Moment hierarchy for the spin-3/2 Heisenberg model on a bond-depleted simple cubic lattice, J = (0.3, 0.4, 0.8, 1)

Spins 3/2 sit on an infinite simple cubic lattice with 1/9 of its bonds removed. Its 3D cell has six sites (A1, A2, B1 to B4), and B1(1,0,0) is B1 shifted by (1,0,0) cells. Each cell's 16 bonds form four symmetry classes:
class 1, J₁ = 0.3: A1–B1, A1–B1(1,0,0), A1–B3(0,0,−1), A1–B3(1,0,−1), A2–B2(0,−1,−1), A2–B2(1,−1,−1), A2–B4, A2–B4(1,0,0) (making one-dimensional strands)
class 2, J₂ = 0.4: B1–B2, B1–B2(−1,0,0), B3–B4, B3–B4(1,0,0) (making chains)
class 3, J₃ = 0.8: A1–A2, A1–A2(0,1,0) (making chains)
class 4, J₄ = 1: B1–B4, B2–B3 (making dimers)
H = Σ J Sᵢ·Sⱼ counts each bond once, with ħ = 1. Bound the ground-state energy per site, e.

Bounds and proved ranges are rounded outwards (lower ends down, upper ends up), and a tiny safety margin can shift even round values. Gaps and percentages come from the printed numbers.

Let c₁, c₂, c₃, c₄ be the means of ⟨S·S⟩ over each class. Then e = 0.4 c₁ + (4/15)c₂ + (4/15)c₃ + (1/3)c₄. Squares give a first bound. Their four-spin terms cancel by S×S = iS, and an unbonded pair is given its extreme S·S.
Let S be A1's spin, and L₁ the sum over B1, B1(1,0,0), B3(0,0,−1), B3(1,0,−1) and L₃ the sum over A2, A2(0,1,0). For U = −5.73 S − 0.49 L₁ − 1.5 L₃ + iS×(0.33 L₁ + L₃) and V = 8.59 + S·(0.33 L₁ + L₃),
  0 ≤ U†·U + V² = 196.911475 + 14.6343 S·L₁ + 41.83 S·L₃ + 0.648475 L₁² + 3.945 L₁·L₃ + 6L₃².
On average S·L₁ = 4c₁, S·L₃ = 2c₃, L₁² ≤ 42, L₁·L₃ ≤ 18 and L₃² ≤ 12, so 58.5372 c₁ + 83.66 c₃ ≥ −367.157425.
Let S be B1's spin, and L₁ the sum over A1, A1(−1,0,0), L₂ the sum over B2, B2(−1,0,0) and L₄ the spin of B4. For U = −4.13 S − 0.44 L₁ − 0.55 L₂ − 1.5 L₄ + iS×(0.29 L₁ + 0.37 L₂ + L₄) and V = 6.2 + S·(0.29 L₁ + 0.37 L₂ + L₄),
  0 ≤ U†·U + V² = 102.403375 + 9.2865 S·L₁ + 11.6433 S·L₂ + 29.05 S·L₄ + 0.508975 L₁² + 1.28875 L₁·L₂ + 3.495 L₁·L₄ + 0.815875 L₂² + 4.425 L₂·L₄ + 6L₄².
On average S·L₁ = 2c₁, S·L₂ = 2c₂, S·L₄ = c₄, L₁² ≤ 12, L₁·L₂ ≤ 9, L₁·L₄ ≤ 4.5, L₂² ≤ 12, L₂·L₄ ≤ 4.5 and L₄² = 3.75, so 18.573 c₁ + 23.2866 c₂ + 29.05 c₄ ≥ −188.040325.
Multiplying by 0.003188 and 0.01145 and adding gives e ≥ −3.32356 + R, with the remainder R = 0.00073 c₁ + 0.00004 c₂ − 0.00005 c₃ + 0.00072 c₄ (rounded away from zero). Since c₁ ≥ −15/4, c₂ ≥ −15/4, c₃ ≤ 9/4 and c₄ ≥ −15/4, R ≥ −0.0057. So e ≥ −3.3293.

Any state bounds e from above. These repeat a unit along the given cell vectors, perhaps with commuting or disjoint gates on top, so that interval arithmetic can evaluate them on the infinite lattice.
optimized unit | repeated by | e ≤
six unentangled spins | (1,0,0) (0,1,0) (0,0,1) | −2.85 + 10⁻⁶
six spins with 16 commuting gates exp(−iθSᶻSᶻ), one a bond, in local axes | (1,0,0) (0,1,0) (0,0,1) | −3.0940
three 8-site clusters | (3,0,−1) (1,−1,0) (0,1,1) | −3.0647
three 8-site clusters joined by one 2-site gate | (2,0,0) (1,1,−1) (0,1,1) | −3.0733

The matrix ⟨P†Q⟩ over any list of operators is positive semidefinite in every state. A ground state averaged over symmetries keeps its energy, so entries can be equated under translations and 8 point operations, and many vanish or coincide by spin symmetries and time reversal. Optimizing over the remaining entries, or moments, is a semidefinite program, whose dual certificate is verified in interval arithmetic. Lists are centred on A1 and B1, with 1 included, and reach is the sum of an operator's sites' distances from the centre, in bonds. For example, with A1, B1, A2 as sites 0 to 2, the matrix's real part, summed over components, includes
P \ Q | S₀ | S₁ | S₂ | iS₀×S₁ | iS₀×S₂
S₀ | 15/4 | c₁ | c₃ | −c₁ | −c₃
S₁ | c₁ | 15/4 | ⟨S₁·S₂⟩ | c₁ | 0
S₂ | c₃ | ⟨S₁·S₂⟩ | 15/4 | 0 | c₃
iS₀×S₁ | −c₁ | c₁ | 0 | 225/16 − c₁ − ⟨(S₀·S₁)²⟩ | (15/4)⟨S₁·S₂⟩ − Re⟨(S₀·S₁)(S₀·S₂)⟩
iS₀×S₂ | −c₃ | 0 | c₃ | (15/4)⟨S₁·S₂⟩ − Re⟨(S₀·S₁)(S₀·S₂)⟩ | 225/16 − c₃ − ⟨(S₀·S₂)²⟩

rung | operators added (how many at each centre) | moments | e ≥ | relative gap to −3.0940 | uncertified c₁, c₂, c₃, c₄ | seconds
1 | Sᵢ to reach 1 (7+6) | 14 | −4.7501 | 54% | −3.75, −3.75, −3.75, −3.75 | <0.1
2 | Sᵢ to reach 2 (25+20) | 70 | −4.7501 | 54% | −3.75, −3.75, −3.75, −3.75 | <0.1
3 | Sᵢ·Sⱼ on bonds to reach 3 (32+27) | 226 | −4.7501 | 54% | −3.75, −3.75, −3.75, −3.75 | <0.1
4 | Sᵢ×Sⱼ on bonds to reach 1 (6+5) | 226 | −3.2806 | 6.0% | −2.34, −2.44, −2.69, −2.92 | 0.1
5 | rank-2 SᵢSⱼ on bonds to reach 1 (6+5) | 226 | −3.2806 | 6.0% | −2.34, −2.44, −2.69, −2.92 | 0.1
6 | products of spins two steps apart to reach 2 (99+72) | 1025 | −3.2043 | 3.6% | −2.24, −2.35, −2.64, −2.93 | 0.8
7 | three-spin products to reach 2 (60+40) | 1172 | −3.1985 | 3.4% | −2.24, −2.36, −2.64, −2.91 | 1
8 | Sᵢ to reach 4 (129+117); Sᵢ×Sⱼ on bonds to reach 3 (32+27); rank-2 SᵢSⱼ on bonds to reach 3 (32+27) | 4366 | −3.1638 | 2.3% | −2.21, −2.33, −2.61, −2.88 | 16
Rank 2 is the symmetric traceless part of the tensor product, and pairs two steps apart get all three products. Three-spin products live on connected triples, as Sᵢ(Sⱼ·Sₖ) and Sᵢ·(Sⱼ×Sₖ). The levels of a two-arm star require 2c₃ ≥ −6, but rungs 1, 2 and 3 have −7.50, −7.50 and −7.50. Rung 4 has −5.38.

Starting from rung 7's −3.1985, each group of operators is either dropped or extended by one shell, and the extensions' gains were used to choose rung 8:
operators | e ≥ if dropped | next reach (how many) | moments | e ≥ if extended
Sᵢ | −3.2649 | 3 (63+53) | 2041 | −3.1788
Sᵢ·Sⱼ on bonds | −3.2056 | 5 (100+82) | 2289 | −3.1979
Sᵢ×Sⱼ on bonds | −3.2139 | 3 (32+27) | 1875 | −3.1811
rank-2 SᵢSⱼ on bonds | −3.1985 | 3 (32+27) | 1875 | −3.1985
products of spins two steps apart | −3.2671 | not run | – | –
three-spin products | −3.2043 | not run | – | –
Dropping products of spins two steps apart costs most, 0.0686 or 66% of that rung's gap. Of the extensions that were run, that of Sᵢ gains most, 0.0197 or 19% of that rung's gap. Adding Sᵢ×Sⱼ on bonds gained 1.4695 at first, but only 0.0154 of that is lost by dropping them now.

Rung 8 raises the −3.3293 worked out above to −3.1638, with a separate certificate that isn't printed. So −3.1638 ≤ e ≤ −3.0940, which is 0.2440 to 0.3138 below the unentangled state's −2.85. Quantum Monte Carlo on 1152 sites at temperature 1/20 gives an uncertified −3.1378 ± 0.0007, 37% of the way from the lower bound to the upper. Minimizing and maximizing a mean under rung 7 and e ≤ −3.0940 bounds it too.
symmetry-averaged mean | rung 8, uncertified | best trial state | proved range
c₁ | −2.214 | −2.227 | −2.518 to −1.714
c₂ | −2.326 | −2.285 | −2.708 to −1.704
c₃ | −2.611 | −2.540 | not run
c₄ | −2.884 | −2.750 | −3.309 to −2.303
S·S on A1–B2 (2 steps) | 2.022 | not run | ≥ 1.183
S·S on A1–B4 (2 steps) | 2.066 | not run | 1.613 to 2.240
S·S on A1–B3 (3 steps) | −2.034 | not run | −2.735 to −0.875
S·S on A1–A2(1,0,0) (3 steps) | −2.043 | not run | not run
S·S on A1–A1(0,0,1) (4 steps) | 2.055 | not run | not run

At other values of J₁, rung 7 and a state with commuting gates, its repeating unit and angles chosen afresh for each row, give these bounds, beside the rung's uncertified means:
J₁ | e ≥ | e ≤ | relative gap | c₁ | c₂ | c₃ | c₄ | S·S on A1–B2
−0.3 | −3.1554 | −3.0609 | 3.1% | 2.04 | −2.38 | −2.71 | −2.94 | −2.12
−0.1 | −2.6373 | −2.5173 | 4.8% | 1.78 | −2.35 | −2.83 | −3.06 | −1.82
0.1 | −2.6400 | −2.5217 | 4.7% | −1.86 | −2.35 | −2.81 | −3.05 | 1.80
0.5 | −3.8153 | −3.7017 | 3.1% | −2.37 | −2.35 | −2.51 | −2.82 | 2.13
0.7 | −4.4576 | −4.3289 | 3.0% | −2.44 | −2.33 | −2.41 | −2.74 | 2.14
1.1 | −5.7798 | −5.6143 | 2.9% | −2.51 | −2.30 | −2.27 | −2.64 | 2.12